A moment hierarchy for spins 3/2 on a polyhedron of 12 triangles and 4 quadrilaterals

All 12 sites have spin s = 3/2. H = Σ J Sᵢ·Sⱼ over 26 bonds:
J = 1 on the path 1–2–…–12, 1–5, 1–8, 1–9, 2–4, 2–5, 3–9, 3–10, 4–6, 4–12, 5–7, 6–12, 7–11, 8–11, 9–11, 10–12
It has 1.7×10⁷ states and 8 site symmetries. Enclose its ground-state energy E₀.

Bounds are rounded outwards (lower ones down, upper ones up). Gaps and percentages come from the printed bounds.

Luttinger–Tisza. As a matrix, J + diag(μ) ⪰ 0 for μ = 2.7 on {1,3,7,12}, 1.63 on {2,6,8,10} and 2.36 on {4,5,9,11}. Then H + ½Σ μSᵢ² is a sum of squares, and E₀ ≥ −½Σ μ s(s+1) = −½(4×2.7×3.75 + 4×1.63×3.75 + 4×2.36×3.75) ≥ −50.175. With s² instead, unentangled states have ⟨H⟩ ≥ −30.105.

Or split H into solvable pieces and their symmetry images, and add up the minima. S(A) sums the spins on the sites A:
  0.5 S(1,2,5)² ≥ 0.5×(1/2)×(3/2) = 0.375 [8 images]
  S₄·S₅ ≥ −(3/2)×(3/2 + 1) = −3.75; likewise S₉·S₁₁
Subtract the squares' s(s+1) terms, 12×3.75 = 45. So E₀ ≥ 8×0.375 − 2×3.75 − 45 = −49.5. Luttinger–Tisza's optimum would make 0.5 S(1,2,5)² ≈ 0.25, below its minimum.

From above, couple spins of sizes a and b to c (a ⊗ b → c), step by step. In a coupled state Sᵢ acts as gᵢS(A) (projection theorem), with g = 1 at first. Joining A to B adds the energy K times the product S(A)·S(B), where K = Σ J gᵢgⱼ over the bonds between them:
  Align S(1,4) to 3: g = 1/2.
  Align S(7,12) to 3: g = 1/2.
  Align S(8,10) to 3: g = 1/2.
  S₆ with S(7,12), 3/2 ⊗ 3 → 3/2: product (3.75 − 3.75 − 12)/2 = −6, K = 2×1×(1/2) = 1, energy −6; g scales by (3.75 − 6)/3.75 = −3/5 and 8/5.
  S(6,7,12) with S₉, 3/2 ⊗ 3/2 → 3: product (12 − 3.75 − 3.75)/2 = 2.25, K = 0, energy 0; g scales by 1/2 and 1/2.
  S(1,4) with S₅, 3 ⊗ 3/2 → 3/2: product (3.75 − 12 − 3.75)/2 = −6, K = 2×1×(1/2) = 1, energy −6; g scales by (12 − 6)/3.75 = 8/5 and −3/5.
  S(1,4,5) with S₃, 3/2 ⊗ 3/2 → 3: product (12 − 3.75 − 3.75)/2 = 2.25, K = 1×(4/5) = 0.8, energy 1.8; g scales by 1/2 and 1/2.
  S(6,7,9,12) with S(8,10), 3 ⊗ 3 → 3: product (12 − 12 − 12)/2 = −6, K = 2×1×(2/5)×(1/2) + 2×1×(1/2)×(1/2) = 0.9, energy −5.4; g scales by 1/2 and 1/2.
  S(1,3,4,5) with S₂, 3 ⊗ 3/2 → 3/2: product (3.75 − 12 − 3.75)/2 = −6, K = 2×1×(2/5) + 1×(1/2) + 1×(−3/10) = 1, energy −6; g scales by (12 − 6)/3.75 = 8/5 and −3/5.
  S(1…5) with S(6…10,12), 3/2 ⊗ 3 → 3/2: product (3.75 − 3.75 − 12)/2 = −6, K = 2×1×(1/4)×(16/25) + 2×1×(1/4)×(4/5) + 1×(−3/20)×(16/25) + 1×(1/5)×(16/25) + 1×(−12/25)×(−3/20) + 1×(−12/25)×(1/5) = 0.728, energy −4.368; g scales by (3.75 − 6)/3.75 = −3/5 and 8/5.
  S(1…10,12) with S₁₁, 3/2 ⊗ 3/2 → 0: product (0 − 3.75 − 3.75)/2 = −3.75, K = 2×1×(8/25) + 3×1×(2/5) = 1.84, energy −6.9.
So E₀ ≤ −3×6 + 1.8 − 5.4 − 4.368 − 6.9 = −32.868, with S = 0.

Matrix-product states of spin 0 keeping 10, 30, 100 and 300 multiplets (4 s) certify E₀ ≤ −36.030, −37.427, −37.673 and −37.683. From below, minimize ⟨H⟩ over moments that obey ⟨O†O⟩ ≥ 0 for O in a growing span of operators, and two commutator conditions that any ground state meets. Quadratics are Sᵢ·Sⱼ, Sᵢ×Sⱼ and the symmetric traceless tensors SᵢᵃSⱼᵇ (also with i = j). Gaps are relative to the best trial energy, −37.683:
  the identity and the 12 spins, which is Luttinger–Tisza with the best μ (13 moments, <0.1 s): E₀ ≥ −50.146, gap 33%
  + quadratics on the 26 bonds (168 moments, 0.1 s): E₀ ≥ −39.947, gap 6.0%
  + quadratics on 60 pairs within distance 2 (330 moments, 0.2 s): E₀ ≥ −39.468, gap 4.7%
  + quadratics on all 66 pairs (330 moments, 0.3 s): E₀ ≥ −39.421, gap 4.6%
  + ⟨[H, Sᵢ·Sⱼ×Sₖ]⟩ = 0 (330 moments, 0.2 s): E₀ ≥ −39.315, gap 4.3%
  + ⟨[O†, [H, O]]⟩ ≥ 0 (330 moments, 0.8 s): E₀ ≥ −39.098, gap 3.8%
  + Sᵢ(Sⱼ·Sₖ) and Sᵢ·Sⱼ×Sₖ on connected sites (2999 moments, 12 s): E₀ ≥ −38.318, gap 1.7%
So −3.1932 ≤ E₀/12 ≤ −3.1402. Entanglement gains at least −30.105 + 37.683 = 7.578, and the enclosure's width, 0.635, is 8.4% of that.

The quadratics gain 10.725 in reaching −39.421. That bound falls to −40.620 (11% of the gain lost) without Sᵢ·Sⱼ, falls to −46.950 (70% of the gain lost) without Sᵢ×Sⱼ and falls to −39.454 (under 1% of the gain lost) without the tensors.

Uncertified mean ⟨Sᵢ·Sⱼ⟩ in the last relaxation (trial state in brackets), for 48 of the 66 pairs:
  distance 1: −2.15 (−2.10) on 8 pairs like 1–2, −1.48 (−1.66) on 8 pairs like 1–5, −0.53 (−0.31) on 8 pairs like 2–4, −2.48 (−2.59) on 2 pairs like 4–5
  distance 2: 0.46 (0.26) on 4 pairs like 1–3, 1.48 (1.46) on 8 pairs like 1–4, 0.36 (0.94) on 8 pairs like 1–6
  distance 3: −1.23 (−1.56) on 2 pairs like 1–12
The pieces' gap of 31% arises as the trial state's unrounded correlations give 0.5 S(1,2,5)² ≈ 1.6 against 0.375 and S₄·S₅ ≈ −2.6 against −3.75.

With ⟨H⟩ at most the trial energy, quadratics and commutators certify that in any ground state ⟨Sᵢ·Sⱼ⟩, averaged over the 8 pairs like 2–4, is in [−1.41, 0.1], which leaves its sign open. Likewise S(S+1) ≤ 7.7, so the total spin is at most 2.